Closed-form bounds for a C₂₂H₁₆ hydrocarbon with four hexagons in the Hubbard model

The molecule is C₂₂H₁₆, with the SMILES C=CC=Cc1cccc2ccc3c4ccccc4ccc3c12. Its 22 carbons, numbered in that order, have one π orbital each, and the 25 bonds are 1–2–…–22, 5–22, 9–22, 12–21 and 13–18. The Hamiltonian is H = −t Σ hᵢⱼ + U Σ nᵢ↑nᵢ↓, where hᵢⱼ = Σσ (c†ᵢσ cⱼσ + h.c.) hops along a bond. Here t = 1 and U = 12, so energies are in units of t.

We bracket E₀, the lowest energy of this finite lattice model with 22 π electrons, from the bond graph and its spectrum. Working figures are rounded, while bounds come from interval arithmetic.

Bounds are rounded outwards (lower ones down, upper ones up), and working figures to the nearest. Gaps and percentages come from the printed bounds, and a percentage after “at least” is rounded down.

The graph is bipartite, with the 11 atoms 1, 3, 5, 7, 9, 11, 13, 15, 17, 19 and 21 on one sublattice and 11 on the other, so by Lieb's theorem the ground state has spin 0. Its adjacency matrix A has no zero eigenvalues, and the eigenvalues are ±x, where y = x² solves y¹¹ − 25y¹⁰ + 265y⁹ − … − 64 = 0. So x = 2.52130, 2.21812, 1.81210, 1.65748, 1.51460, 1.31703, 1.21654, 1, 0.80891, 0.60833 and 0.39883. Dropping the repulsion gives E₀ ≥ −2Σx ≥ −30.147.

At half filling the repulsion equals 6Σ(nᵢ − 1)². Give each atom all of its repulsion and half of each hop. Its d neighbours act as one orbital with hopping √d/2, so that star's lowest energy is 3 − √(9 + d). With one of degree 1, 14 of degree 2 and seven of degree 3, E₀ ≥ −0.1623 − 14×0.3167 − 7×0.4642 = −7.8455.

Langer and Mattis's bound splits H − 66 by spin, into two copies of Tσ + 3Σsᵢ(nᵢσ − ½), where Tσ is one spin's hopping and sᵢ = 2nᵢ,−σ − 1 = ±1 is conserved. With s the diagonal matrix of those signs, each is at least −½tr√(A² + 9 − 3(As + sA)). Changing sign on one sublattice reverses only the last term, so by concavity it can be dropped:
E₀ ≥ 66 − tr√(A² + 9) ≈ 66 − 2(3.9188 + 3.7310 + 3.5048 + 3.4274 + 3.3607 + 3.2764 + 3.2373 + 3.1623 + 3.1071 + 3.0611 + 3.0264) = −7.6266, and the certified bound is E₀ ≥ −7.627.

For upper bounds, let the two spins fill the negative levels of −A with opposite staggered potentials ±Δ. At Δ = 5.8, with ω = √(x² + Δ²), each eigenvalue ±x contributes −x²/ω to the hopping energy and Δ/ω to the total staggered moment.

x | eigenvalues | ω | x²/ω | Δ/ω
2.52130 | 2 | 6.32431 | 1.00516 | 0.91710
2.21812 | 2 | 6.20967 | 0.79232 | 0.93403
1.81210 | 2 | 6.07649 | 0.54040 | 0.95450
1.65748 | 2 | 6.03218 | 0.45543 | 0.96151
1.51460 | 2 | 5.99450 | 0.38269 | 0.96755
1.31703 | 2 | 5.94765 | 0.29164 | 0.97518
1.21654 | 2 | 5.92621 | 0.24973 | 0.97870
1.00000 | 2 | 5.88558 | 0.16991 | 0.98546
0.80891 | 2 | 5.85614 | 0.11173 | 0.99041
0.60833 | 2 | 5.83181 | 0.06346 | 0.99455
0.39883 | 2 | 5.81370 | 0.02736 | 0.99764

The hopping energy is −8.17966, and the moment per atom is m = 0.968785. Each atom's double occupancy is (1 − mᵢ²)/4, and uneven moments only lower the total, so this spin-density wave's repulsion is at most 66(1 − m²) ≈ 4.05607, and E₀ ≤ −4.123. A self-consistent unrestricted determinant reaches −4.126, with |n↑ − n↓| = 0.99 (1), 0.97 (2, 3, 4, 6, 7, 8, 10, 11, 14, 15, 16, 17, 19, 20) and 0.96 (5, 9, 12, 13, 18, 21, 22) on the atoms in brackets.

A product of singlets puts the six-electron ground state on the hexagons {5, 6, 7, 8, 9, 22} and {12, 13, 18, 19, 20, 21} (at most −1.3998 each) and the two-electron one on 1–2, 3–4, 10–11, 14–15 and 16–17 (6 − √40 = −0.3246 each). The other eight bonds average to zero, so E₀ ≤ −4.422.

With the product of singlets, −7.627 ≤ E₀ ≤ −4.422, a gap of 72% of that state's binding energy from separate atoms. A matrix-product state of bond dimension 200 reaches −5.444, so at least 31% of that gap is on the upper side. Redoing the closed-form constructions at other U, with Δ retuned (to 0, the free determinant, for U ≤ 2), gives:

U | E₀ ≥ | ≤ spin-density wave | ≤ product of singlets | gap to the best of these
0.5 | −27.562 | −27.396 | −23.378 | 0.61%
1 | −25.290 | −24.646 | −21.009 | 2.6%
2 | −21.541 | −19.146 | −16.999 | 13%
4 | −16.284 | −11.497 | −11.479 | 42%
8 | −10.538 | −6.107 | −6.456 | 63%
16 | −5.925 | −3.106 | −3.351 | 77%